LiH³⁺ at a bond length of 0.8: a moment bootstrap for the energy, and which identities to add

An electron moves around two fixed nuclei on the z axis: A, of charge 3, at z = −0.4, and B, of charge 1, at z = 0.4. Its distances are a from A and b from B. E is the ground-state energy. In atomic units, without the constant Coulomb energy between A and B,
  H = −∇²/2 + V, with V = −3/a − 1/b.
A large variational calculation gives E ≈ −5.77044 (computed), and the continuum starts at 0. The task is to prove a lower bound without a basis set.

Use the prolate spheroidal coordinates λ = 5(a + b)/4 and μ = 5(a − b)/4, and let p = λ² − μ², so that λ ≥ 1, −1 ≤ μ ≤ 1 and V = 5μ/p − 10λ/p. The lowest state is unique and has no nodes, so it is a function of λ and μ. With Δ = ∇²,
  |∇λ|² = 25(λ² − 1)/(4p), |∇μ|² = 25(1 − μ²)/(4p), ∇λ·∇μ = 0, Δλ = 25λ/(2p), Δμ = −25μ/(2p).

Let ψ be the lowest state, ⟨X⟩ the mean of X with weight |ψ|², and g = ∇ ln ψ. For any function f, ⟨f(H − E)⟩ = 0, which after integrating by parts reads
  ⟨f|g|²/2 + f(V − E) − Δf/4⟩ = 0.
For any vector field Y, integrating by parts gives
  ⟨Y·g + div Y/2⟩ = 0,
where div(h∇v) = ∇h·∇v + hΔv. Here Y and ∇f must stay bounded near the charges, have no jumps, and grow at most like a power, so that no boundary term is left. The bootstrap keeps a few of these identities, forgets that they come from a wave function, and allows any probability distribution of the configuration and of g that satisfies them. The bound is the lowest energy of any allowed distribution. An identity that this distribution already satisfies can't improve it alone. One that it violates may not either, if other distributions tie with it. To prove a bound, add the identities with multipliers, so that f and Y become sums. Completing the square in g gives
  ⟨f(V − E) − Δf/4 + div Y/2 − |Y|²/(2f)⟩ ≤ 0, provided that f ≥ 0.
So if the function in these brackets is nowhere negative with E₀ in place of E, then (E − E₀)⟨f⟩ ≥ 0, and E ≥ E₀. “Proved” means that this was verified rigorously for all configurations by Bernstein subdivision. Proved bounds are rounded down, and the gaps and their percentages come from the bounds and E as printed. Limits are for ε → 0⁺, and a vanishing probability can still add to a mean that is large there. The distributions are rounded, so they meet even the kept identities only to within about 3% of their terms.

Each round scans a list of 16 simple identities for single additions, taking each f with its matching Y. It also looks for groups, by adding all the identities up to some degree and, if they gain, dropping the least useful in turn. It sets aside additions that gain too little, are numerically doubtful, or would bring more than 6 new identities or 17 in all. Of the rest it keeps the one with the largest estimate of ln(old gap/new gap)/(n + 1), even if another has a better bound. Here n is the number of identities added, and the gap is to the computed E. Any other additions shown are picked afterwards, and only if their bounds are worse and don't nearly tie. The tests on the distributions also come afterwards, and play no part in the choice.

Start with (1) and (2):
  (1) f = 1: ⟨|g|²⟩/2 + 5⟨μ/p⟩ − 10⟨λ/p⟩ − E = 0.
  (2) Y = ∇λ: ⟨∇λ·g⟩ + 25⟨λ/p⟩/4 = 0.
With f = 1 and Y = 2.4∇λ, E ≥ −18 is proved, which leaves a gap of 12 to the computed E.
The allowed distribution with the lowest energy is about this one (computed), which no wave function has:
  probability 1 at λ = 1/ε + 1, μ = 0 (far away, in the midplane), with g = −2.4∇λ
  probability 4.8ε at λ = 1, μ = ε − 1 (at A), with g = −2.4∇λ

Round 1. Some of the candidate identities, tested on this distribution with E = −18:
  (3) Y = μ∇λ: ⟨μ∇λ·g⟩ + 25⟨λμ/p⟩/4 = 0.
    Here the left side is 0 − 15.0 ≈ −15.0.
  (4) f = μ: ⟨μ|g|²⟩/2 + 25⟨μ/p⟩/8 − 10⟨λμ/p⟩ + 5⟨μ²/p⟩ − E⟨μ⟩ = 0.
    Here the left side is 0 − 7.5 + 24.0 + 12.0 + 0 ≈ 28.5.
  (5) Y = ∇μ: ⟨∇μ·g⟩ − 25⟨μ/p⟩/4 = 0.
    Here the left side is 0 + 15.0 ≈ 15.0.
  (6) Y = μ∇μ: ⟨μ∇μ·g⟩ + 25⟨1/p⟩/8 − 75⟨μ²/p⟩/8 = 0.
    Here the left side is 0 + 7.5 − 22.5 ≈ −15.0.
  (7) f = λ: ⟨λ|g|²⟩/2 − 25⟨λ/p⟩/8 − 10⟨λ²/p⟩ + 5⟨λμ/p⟩ − E⟨λ⟩ = 0.
    Here the left side tends to +∞.
  (8) Y = λ∇λ: ⟨λ∇λ·g⟩ + 75⟨λ²/p⟩/8 − 25⟨1/p⟩/8 = 0.
    Here the left side tends to −∞.
Adding identities to those kept so far would give (computed):
  (3): no gain (meaning under about 1% of what is left to gain)
  (3) and (4): E ≥ −15.0
  (5): E ≥ −8.0
  (6): E ≥ −7.1
  (7) and (8): E ≥ −16.0
  (5) and (6): E ≥ −6.0
Keep (5) and (6). With f = 1 and Y = 1.32∇λ + (0.83 − 0.34μ)∇μ, E ≥ −6.04 is proved, which leaves a gap of 0.27.
The allowed distribution with the lowest energy is about this one (computed), which no wave function has:
  probability 0.909 at λ = 1.45, μ = −0.7 (0.30 from A), with g = −1.32∇λ − 1.07∇μ
  probability 0.091 at λ = 1.44, μ = 1 (on the axis, 0.18 from B), with g = −1.32∇λ − 0.49∇μ

Round 2. Some of the candidate identities, tested on this distribution with E = −6.04:
  (9) Y = μ²∇λ: ⟨μ²∇λ·g⟩ + 25⟨λμ²/p⟩/4 = 0.
    Here the left side is −3.26 + 3.27 ≈ 0.01.
  (4) as above.
    Here the left side is −2.59 − 0.97 + 4.50 + 1.80 − 3.29 ≈ −0.55.
  (3) as above.
    Here the left side is 2.84 − 2.81 ≈ 0.03.
  (10) f = μ²: ⟨μ²|g|²⟩/2 − 25⟨1/p⟩/8 + 75⟨μ²/p⟩/8 − 10⟨λμ²/p⟩ + 5⟨μ³/p⟩ − E⟨μ²⟩ = 0.
    Here the left side is 2.66 − 2.03 + 3.38 − 5.23 − 0.54 + 3.24 ≈ 1.48.
  (7) as above.
    Here the left side is 7.1 − 2.9 − 13.6 − 2.3 + 8.8 ≈ −2.9.
  (8) as above.
    Here the left side is −8.5 + 12.8 − 2.0 ≈ 2.3.
Adding identities to those kept so far would give (computed):
  (3) and (4): E ≥ −5.890
  (3): no gain
  (7) and (8): E ≥ −6.022
  (9) and (10): E ≥ −5.886
Keep (9) and (10). Leaving one of them out would give, for example (computed):
  (9) alone: no gain
  (10) alone: E ≥ −5.950
With f = 1 + 0.12μ² and Y = (1.3 + 0.15μ²)∇λ + (0.894 − 0.25μ)∇μ, E ≥ −5.89 is proved, which leaves a gap of 0.12.
The allowed distribution with the lowest energy is about this one (computed), which no wave function has:
  probability 0.752 at λ = 1.46, μ = −0.45 (0.40 from A), with g = −1.3∇λ − 0.983∇μ
  probability 0.2 at λ = 1.46, μ = −1 (on the axis, 0.18 from A), with g = −1.29∇λ − 1.02∇μ
  probability 0.048 at λ = 1.46, μ = 1 (on the axis, 0.18 from B), with g = −1.29∇λ − 0.575∇μ

Round 3. Some of the candidate identities, tested on this distribution with E = −5.89:
  (7) as above.
    Here the left side is 6.7 − 2.8 − 13.0 − 2.3 + 8.6 ≈ −2.8.
  (8) as above.
    Here the left side is −8.2 + 12.2 − 1.9 ≈ 2.1.
  (4) as above.
    Here the left side is −2.26 − 0.97 + 4.52 + 1.49 − 2.89 ≈ −0.11.
  (3) as above.
    Here the left side is 2.84 − 2.83 ≈ 0.01.
Adding identities to those kept so far would give (computed):
  (7) and (8): E ≥ −5.882
  (3) and (4): E ≥ −5.864
Keep (3) and (4). Leaving one of them out would give, for example (computed):
  (4) alone: no gain
  (3) alone: no gain
With f = 1 − 0.31μ + 0.04μ² and Y = (1.29 − 0.4μ + 0.05μ²)∇λ + (0.7796 − 0.554μ)∇μ, E ≥ −5.866 is proved, which leaves a gap of 0.096.
The allowed distribution with the lowest energy is about this one (computed), which no wave function has:
  probability 0.748 at λ = 1.46, μ = −0.45 (0.40 from A), with g = −1.29∇λ − 0.897∇μ
  probability 0.18 at λ = 1.46, μ = −1 (on the axis, 0.18 from A), with g = −1.29∇λ − 0.988∇μ
  probability 0.072 at λ = 1.46, μ = 0.91 (0.22 from B), with g = −1.29∇λ − 0.37∇μ

Round 4. Some of the candidate identities, tested on this distribution with E = −5.866:
  (8) as above.
    Here the left side is −8.0 + 12.0 − 1.9 ≈ 2.1.
  (11) f = λ²: ⟨λ²|g|²⟩/2 + 25⟨1/p⟩/8 − 75⟨λ²/p⟩/8 − 10⟨λ³/p⟩ + 5⟨λ²μ/p⟩ − E⟨λ²⟩ = 0.
    Here the left side is 9.2 + 1.9 − 12.0 − 18.7 − 3.0 + 12.5 ≈ −10.1.
  (12) f = λμ: ⟨λμ|g|²⟩/2 + 5⟨λμ²/p⟩ − 10⟨λ²μ/p⟩ − E⟨λμ⟩ = 0.
    Here the left side is −2.94 + 2.07 + 6.04 − 3.86 ≈ 1.31.
  (13) Y = λμ∇λ: ⟨λμ∇λ·g⟩ + 75⟨λ²μ/p⟩/8 − 25⟨μ/p⟩/8 = 0.
    Here the left side is 3.77 − 5.66 + 0.89 ≈ −1.00.
  (7) as above.
    Here the left side is 6.3 − 2.7 − 12.8 − 2.1 + 8.6 ≈ −2.7.
  (14) Y = λ∇μ: ⟨λ∇μ·g⟩ − 25⟨λμ/p⟩/4 = 0.
    Here the left side is −2.56 + 2.58 ≈ 0.02.
  (15) Y = λ²∇λ: ⟨λ²∇λ·g⟩ + 25⟨λ³/p⟩/2 − 25⟨λ/p⟩/4 = 0.
    Here the left side is −11.7 + 23.4 − 5.5 ≈ 6.2.
Adding identities to those kept so far would give (computed):
  (8) and (11): E ≥ −5.812
  (12) and (13): no gain
  (7) and (8): E ≥ −5.854
  (14): no gain
  (11) and (15): no gain
Keep (8) and (11). Leaving one of them out would give, for example (computed):
  (11) alone: no gain
With f = 1 − 0.31μ + 0.008λ² + 0.043μ² and Y = (1.226 + 0.071λ − 0.4μ + 0.043μ²)∇λ + (0.787 − 0.561μ)∇μ, E ≥ −5.814 is proved, which leaves a gap of 0.044.
The allowed distribution with the lowest energy is about this one (computed), which no wave function has:
  probability 0.5041 at λ = 1.23, μ = −0.47 (0.30 from A), with g = −1.29∇λ − 0.9∇μ
  probability 0.26 at λ = 1.61, μ = −1 (on the axis, 0.24 from A), with g = −1.3∇λ − 0.981∇μ
  probability 0.18 at λ = 2.7, μ = −0.1 (1.0 from A), with g = −1.34∇λ − 0.774∇μ
  probability 0.055 at λ = 2.95, μ = 0.63 (0.93 from B), with g = −1.35∇λ − 0.486∇μ
  probability 0.0009 at λ = 1, μ = 0.99 (between A and B, 0.0040 from B), with g = −1.27∇λ − 0.31∇μ

Round 5. Some of the candidate identities, tested on this distribution with E = −5.814:
  (15) as above.
    Here the left side is −21.2 + 26.4 − 5.5 ≈ −0.3.
  (13) as above.
    Here the left side is 3.89 − 5.98 + 0.94 ≈ −1.15.
  (7) as above.
    Here the left side is 7.8 − 2.7 − 13.0 − 2.2 + 9.8 ≈ −0.3.
  (14) as above.
    Here the left side is −2.46 + 2.74 ≈ 0.28.
Adding identities to those kept so far would give (computed):
  (15): E ≥ −5.811
  (13): E ≥ −5.805
  (7): E ≥ −5.807
  (14): E ≥ −5.806
Keep (13). With f = 1 − 0.325μ + 0.008λ² + 0.039μ² and Y = (1.2327 + 0.067λ − 0.4μ − 0.01λμ + 0.04μ²)∇λ + (0.7851 − 0.57μ)∇μ, E ≥ −5.807 is proved, which leaves a gap of 0.037.
One more round was tried, but did not end in a better proved bound.

With 11 identities, the gap is 0.30% of the first one, and 0.63% of the binding energy.